A local average in the three-state Potts ferromagnet in a field on the bilayer Lieb lattice

The infinite bilayer Lieb lattice has sites A to F in each cell (x,y). The bonds are A–B, A–C, A–C(−1,0), A–E, A–E(0,−1), B–D, B–D(−1,0), B–F, B–F(0,−1), C–D, E–F and their translates, where a bare letter means cell 0. Each site has a colour a, b or c. δᵢⱼ is 1 for equal colours, uᵢ is 1 for colour a, and both are otherwise 0. The Boltzmann weight has a factor 2^δᵢⱼ for each bond and (1/2)^uᵢ for each site. Bound ⟨uᵢ⟩ on site E, averaged over the lattice's symmetries, in any periodic Gibbs state.

Bounds are rounded outwards (lower ones down, upper ones up), and the gaps between them come from the printed numbers.

Averaging over lattice symmetries and exchanging b and c keeps a state Gibbs. In a Gibbs state any finite set of free sites has Boltzmann probabilities given its boundary (the Dobrushin–Lanford–Ruelle equations), but the boundary's distribution is unknown. So any quantity's average lies between its least and greatest conditional mean, and terms that average to zero by symmetry may be added to it first. The tables give these conditional means, with one boundary state for each distinct row of means, and in each ⟨X⟩ is the wanted average.

Let site 0 = C be free, with the boundary 1 = A, 2 = A(1,0), 3 = D. Take X = u₀ and Y = u₃. By symmetry ⟨X⟩ = ⟨Y⟩.
boundary | odds a:b:c | X | Y | X + (1/8)(X − Y) | X + (3/8)(X − Y)
aaa | 4:1:1 | 2/3 | 1 | 0.625 | 0.542
aab | 2:2:1 | 2/5 | 0 | 0.450 | 11/20
aba | 2:2:1 | 2/5 | 1 | 0.325 | 0.175
abb | 1:4:1 | 1/6 | 0 | 0.188 | 0.229
abc | 1:2:2 | 1/5 | 0 | 0.225 | 0.275
bba | 1:4:1 | 1/6 | 1 | 0.063 | −0.146
bbb | 1:16:2 | 1/19 | 0 | 9/152 | 0.072
bbc | 1:8:4 | 1/13 | 0 | 0.087 | 0.106
bca | 1:2:2 | 1/5 | 1 | 0.100 | −0.100
X + (1/8)(X − Y) is least at bbb, so ⟨X⟩ ≥ 9/152. X + (3/8)(X − Y) is greatest at aab, so ⟨X⟩ ≤ 11/20.

Using every such identity gives a linear program for the boundary states' probabilities. Each row below adds one set of free sites, which replaces any that it contains. Gaps are relative to |⟨uᵢ⟩ − 1/3|, the distance from random states, which is 0.238 at the last row's midpoint.
region added | unknowns | ⟨uᵢ⟩ ≥ | ⟨uᵢ⟩ ≤ | gap | time
each single site | 44 | 0.070 | 0.177 | 45% | 0.02 s
C, D | 51 | 0.077 | 0.142 | 27% | 0.02 s
C(−1,0), A | 261 | 0.081 | 0.117 | 15% | 0.09 s
A, B | 560 | 0.082 | 0.117 | 15% | 0.5 s
C(−1,0), D(−1,0), A | 543 | 0.084 | 0.106 | 9.2% | 0.5 s
C(−1,0), A, C | 953 | 0.085 | 0.105 | 8.4% | 3 s
C(−1,0), D(−1,0), A, C | 1,029 | 0.086 | 0.105 | 8.0% | 6 s
C(−1,0), D(−1,0), A, C, D | 709 | 0.086 | 0.105 | 8.0% | 4 s

In row 3, the range is [0.055, 0.621] from one region and its own symmetries alone, [0.072, 0.170] with identities between single sites and [0.079, 0.120] with those between pairs. With the weight 2^(δᵢⱼ) changed to w^(δᵢⱼ), row 3 gives [0.173, 0.176] at w = 5/4, [0.143, 0.152] at w = 3/2, [0.023, 0.104] at w = 3 and [0.004, 0.897] at w = 5.